Building the Kantorovich potential of four electrons on 9 sites of a square lattice

A finite lattice model has four electrons, at most one per site. The sites are A (2,0), B (0,1), C (1,1), D (2,1), E (3,1), F (1,2), G (2,2), H (3,2), J (4,2):

      A
  B C D E
    F G H J

The gate-screened pair energy 200(1/r − 1/√(r² + 16)) is rounded to w = 151, 94, 55, 46, 30, 27, 24, 14 at squared distances r² = 1, 2, 4, 5, 8, 9, 10, 17. The mean occupations are ρ = A 0.4, B 0.2, C 0.5, D 0.7, E 0.5, F 0.45, G 0.6, H 0.45, J 0.2. A plan is a mixture of configurations (lists of occupied sites) with these means, and V is the least mean repulsion of any plan. No quantum state with these occupations has less.

The pair energies are
   B   C   D   E   F   G   H   J
A 46  94 151  94  46  55  46  30
B    151  55  27  94  46  24  14
C        151  55 151  94  46  24
D            151  94 151  94  46
E                 46  94 151  94
F                    151  55  27
G                        151  55
H                            151

Given any potential u on the sites, call a configuration's repulsion minus its sum of u its net energy. If c is the lowest of the 126 net energies, averaging gives V ≥ c + Σ u_i ρ_i. Start from the potential of ρ less the one unit of charge nearest the site (its own first), rounded: u = A 199, B 126, C 275, D 362, E 265, F 239, G 317, H 250, J 118. The lowest is ACEG, with c = 486 − 199 − 275 − 265 − 317 = −570, so V ≥ −570 + 1062.05 = 492.05.

If every lowest configuration has at most k electrons in a set S, but ρ(S) > k, raising u on S by δ gains δ(ρ(S) − k), until a fuller configuration ties. Each step scans many sets for an S with a large gain. It lists the configurations that are lowest, then one that ties with them soonest and its present net energy. A site written twice counts double, and is raised by 2δ.
1. S = CDEFGH has ρ = 3.2 but gets 3 from ACEG. CDFH has 4 there, at 591 − 275 − 362 − 239 − 250 = −535, so δ = 35. Now u = (199, 126, 310, 397, 300, 274, 352, 285, 118), c = −675, V ≥ 499.05.
2. S = BDGJ has ρ = 1.7 but gets 1 from ACEG, CDFH. BDFH has 2 there, at 416 − 126 − 397 − 274 − 285 = −666, so δ = 9. Now u = (199, 135, 310, 406, 300, 274, 361, 285, 127), c = −684, V ≥ 505.35.
3. S = ADEFGHJ has ρ = 3.3 but gets 3 from ACEG, BDFH, CDFH. ADFH has 4 there, at 486 − 199 − 406 − 274 − 285 = −678, so δ = 6. Now u = (205, 135, 310, 412, 306, 280, 367, 291, 133), c = −702, V ≥ 507.15.
4. S = FG has ρ = 1.05 but gets 1 from ACEG, ADFH, BDFH, CDFH. DEFG has 2 there, at 687 − 412 − 306 − 280 − 367 = −678, so δ = 24. Now u = (205, 135, 310, 412, 306, 304, 391, 291, 133), c = −726, V ≥ 508.35.
5. S = GH has ρ = 1.05 but gets 1 from ACEG, ADFH, BDFH, CDFH, DEFG. CDGH has 2 there, at 687 − 310 − 412 − 391 − 291 = −717, so δ = 9. Now u = (205, 135, 310, 412, 306, 304, 400, 300, 133), c = −735, V ≥ 508.8.
6. S = EHJ has ρ = 1.15 but gets 1 from ACEG, ADFH, BDFH, CDFH, CDGH, DEFG. CEGJ has 2 there, at 416 − 310 − 306 − 400 − 133 = −733, so δ = 2. Now u = (205, 135, 310, 412, 308, 304, 400, 302, 135), c = −737, V ≥ 509.1.
7. S = ABDEGHJ has ρ = 3.05 but gets at most 3 from ACEG, ADFH, BDFH, CDFH, CDGH, CEGJ, DEFG. BDEG has 4 there, at 524 − 135 − 412 − 308 − 400 = −731, so δ = 6. Now u = (211, 141, 310, 418, 314, 304, 406, 308, 141), c = −755, V ≥ 509.4.
8. S = ABCDFGJ has ρ = 3.05 but gets 3 from ACEG, ADFH, BDEG, BDFH, CDGH, CEGJ, DEFG. CDGJ has 4 there, at 521 − 310 − 418 − 406 − 141 = −754, so δ = 1. Now u = (212, 142, 311, 419, 314, 305, 407, 308, 142), c = −758, V ≥ 509.45.
9. S = ABCCDDEEFHJ has ρ = 5.1 but gets 5 from ACEG, ADFH, BDEG, BDFH, CDGH, CDGJ, CEGJ, DEFG. CDEG has 6 there, at 696 − 311 − 419 − 314 − 407 = −755, so δ = 3. Now u = (215, 145, 317, 425, 320, 308, 407, 311, 145), c = −773, V ≥ 509.75.

The lowest configurations can now be mixed into ρ, and such a plan attains the bound:
probability | configuration | repulsion | sum of u
0.25 | ADFH | 151 + 46 + 46 + 94 + 94 + 55 = 486 | 1259
0.15 | ACEG | 94 + 94 + 55 + 55 + 94 + 94 = 486 | 1259
0.15 | BDFH | 55 + 94 + 24 + 94 + 94 + 55 = 416 | 1189
0.15 | CEGJ | 55 + 94 + 24 + 94 + 94 + 55 = 416 | 1189
0.1 | CDEG | 151 + 55 + 94 + 151 + 151 + 94 = 696 | 1469
0.05 | BDEG | 55 + 27 + 46 + 151 + 151 + 94 = 524 | 1297
0.05 | CDGH | 151 + 94 + 46 + 151 + 94 + 151 = 687 | 1460
0.05 | CDGJ | 151 + 94 + 24 + 151 + 46 + 55 = 521 | 1294
0.05 | DEFG | 151 + 94 + 151 + 46 + 94 + 151 = 687 | 1460
Hence V = 0.25·486 + 0.15·486 + 0.15·416 + 0.15·416 + 0.1·696 + 0.05·524 + 0.05·687 + 0.05·521 + 0.05·687 = 509.75, which is 168.85 below the mean field, Σ_{i<j} w_ij ρ_i ρ_j ≈ 678.6. Relative to that 168.85, the gap was 10% initially, 2.6% after step 2, 0.56% after step 5, 0.21% after step 7 and 0.18% after step 8.

Other starting points would have given:
trial potential | u, rounded | lowest | V ≥ | gap
zero | 0, 0, 0, 0, 0, 0, 0, 0, 0 | ABGJ | 246 | 156%
the Hartree potential Σ_{j≠i} w_ij ρ_j | 289, 229, 351, 407, 340, 322, 378, 333, 219 | ACGJ | 472.15 | 22%
the Fermi–Amaldi potential, 3/4 of Σ_{j≠i} w_ij ρ_j | 217, 172, 263, 305, 255, 242, 283, 250, 164 | ABGJ | 427.7 | 49%